The electric field gradient at N in cis-HNOH⁺ from density matrices under an energy cap

HNOH⁺ is a chain H–N–O–H′ with dihedral angle τ (0° is cis), with z pointing from N to O and H in the yz plane on the +y side. It has N–H = 1.06 Å, N–O = 1.22 Å, O–H′ = 1.01 Å, ∠HNO = 112°, ∠H′ON = 118° and τ = 0°. Ĥ is the Coulomb Hamiltonian of 8 electrons (8 more are frozen) in 8 orbitals: 5a′² 6a′² 1a″² 7a′² of Hartree–Fock (RHF) in cc-pVDZ, and the 4 virtual combinations closest to the STO-3G space. Its rounded integrals define a finite-basis problem, not the continuum one. Energies are in mEh, with totals counted from E(RHF) = −130.046 Eh. The Fock levels are 5a′ −1187 (39% on O), 6a′ −1022 (60% on O), 1a″ −974 (73% on O), 7a′ −828 (61% on N), 2a″ −213 (73% on N), 8a′ 79 (48% on H′), 9a′ 210 (42% on H) and 10a′ 360 (49% on N). Percentages are uncertified weights of orbitals on atoms and, below, of vectors in excitations i → a of the RHF determinant (only the largest are listed).

ψ is the lowest of 924 ¹A′ states (in Cs), and A is the electric field gradient at N, Σq(3x² − r²)/r⁵ over all other charges q, about that nucleus (in a.u.). Operators are projected on these states. Enclose ⟨A⟩ in ψ by semidefinite programs over the 616 elements of the one- and two-electron density matrices, given the electron number N, the spin S and an upper bound U on the energy. Bounds are rounded outwards. Widths are taken from the printed bounds; other table entries, intermediate steps and diagnostics use unrounded values.

The one-electron matrix of A has the rounded eigenvalues −2.77, −0.02, 0.02, 0.04, 0.07, 0.1, 1.49, 1.79, and the nuclei and frozen electrons add −0.15. Filling the unrounded ones from either end with 4 pairs gives A₋ = −5.7 ≤ A ≤ A₊ = 6.8. Shell by shell, RHF gives −0.1496 (nuclei and frozen electrons) + 2×0.4629 (5a′) + 2×0.4355 (6a′) − 2×0.4444 (1a″) + 2×0.6580 (7a′) ≈ 2.1. Every state has ⟨O†O⟩ ≥ 0 for O ~ aa (D), a†a† (Q) and a†a (G), and ⟨O†O + OO†⟩ ≥ 0 for aaa (T1). For O ~ a†a that keep its spin and spatial symmetry, the eigenstate ψ also obeys 16 Brillouin equations ⟨[Ĥ, O]⟩ = 0 (B) and, being the lowest, stability, ⟨[O†, [Ĥ, O]]⟩ ≥ 0 (St). So ⟨A⟩ lies between the extremes of A over all density matrices that pass these tests and have ⟨Ĥ⟩ ≤ U; no gap is needed. With U = −90.61, from full CI, verified dual solutions give these intervals, whose widths are in units of 0.537, the distance from RHF's 2.075 to the uncertified true 1.538:
conditions | largest block | seconds | energy ≥ | ⟨A⟩ | width
D and occupations ≤ 2 | 24 | 1.4 | −3347 | [−5.7, 6.8] | 23
DQ | 24 | 1.4 | −1215 | [−4.2, 4.2] | 16
DQG | 40 | 3.7 | −107 | [0.6, 2.3] | 3.2
DQG + B | 40 | 3.2 | −107 | [0.92, 1.86] | 1.8
DQG + T1 | 94 | 12 | −95.9 | [1.03, 1.97] | 1.8
DQG + T1 + B | 94 | 11 | −95.9 | [1.22, 1.73] | 0.95

B removes 45% of the DQG width. It cannot raise the energy bound, since the relaxed set is closed under orbital rotations. T1 takes the distance from that bound to U from 16.39 to 5.29, for which a square-root law predicts a width of 1.7×√(5.29/16.39) ≈ 0.97; it is 0.94. Keeping occupations between 0 and 2, DQG + B gives [0.5, 1.9] without D, [0.0, 1.9] without Q and [−3.8, 3.5] without G.

On states of this N and S, with the squares O†O sorted by O's spin, the DQG certificates read, with rounded multipliers, A − 0.6 ⪰ 0.0291(U − Ĥ) + squares, whose mean in ψ includes 56% from singlet G, 14% from triplet G and 14% from singlet Q; and 2.3 − A ⪰ 0.0233(U − Ĥ) + squares, whose mean in ψ includes 52% from singlet G, 25% from triplet G and 8.3% from singlet Q. DQG's extreme one-electron density matrices (uncertified) differ most in:
element | of A | at the minimum | in ψ | at the maximum
1a″–2a″ | 1.06 | −0.237 | −0.107 | 0.079
2a″ | −2.29 | 0.231 | 0.088 | 0.059
6a′–10a′ | 0.51 | −0.097 | −0.037 | 0.042
7a′–9a′ | 0.59 | −0.124 | −0.057 | 0.003
The minimum has |⟨[Ĥ, O]⟩| = 150 for the rotation of 1a″ into 2a″, and a violated doublet T1 condition, led by a(7a′) a(7a′) a(10a′). The maximum has |⟨[Ĥ, O]⟩| = 160 for the rotation of 1a″ into 2a″, and a violated doublet T1 condition, led by a(1a″) a(1a″) a(2a″).

Looser caps give these intervals, beside the extremes over genuine states under the same cap:
cap U | all ¹A′ states (uncertified) | DQG | DQG + B | DQG + B + St
none | – | [−5.7, 6.8] | [−5.4, 6.6] | [−4.6, 5.4]
0 (RHF) | [−0.6, 3.3] | [−1.3, 3.4] | [−0.9, 2.4] | [−0.9, 2.4]
−85.0 (CISD) | [1.06, 2.01] | [0.5, 2.5] | [0.7, 1.9] | [0.7, 1.9]
−90.61 (full CI) | [1.528, 1.548] | [0.6, 2.3] | [0.92, 1.86] | [0.92, 1.86]

Under the RHF cap, DQG + B gives a narrower interval than perfect knowledge of which density matrices belong to states would. With no cap, B and St leave 80% of DQG's interval, and B alone 96%. The RHF value, 2.075, is first excluded by DQG + B, and DQG + T1 + B proves that correlation in this space lowers ⟨A⟩ by 0.34 to 0.86 a.u. ⟨A⟩ is positive, as DQG is the first to prove.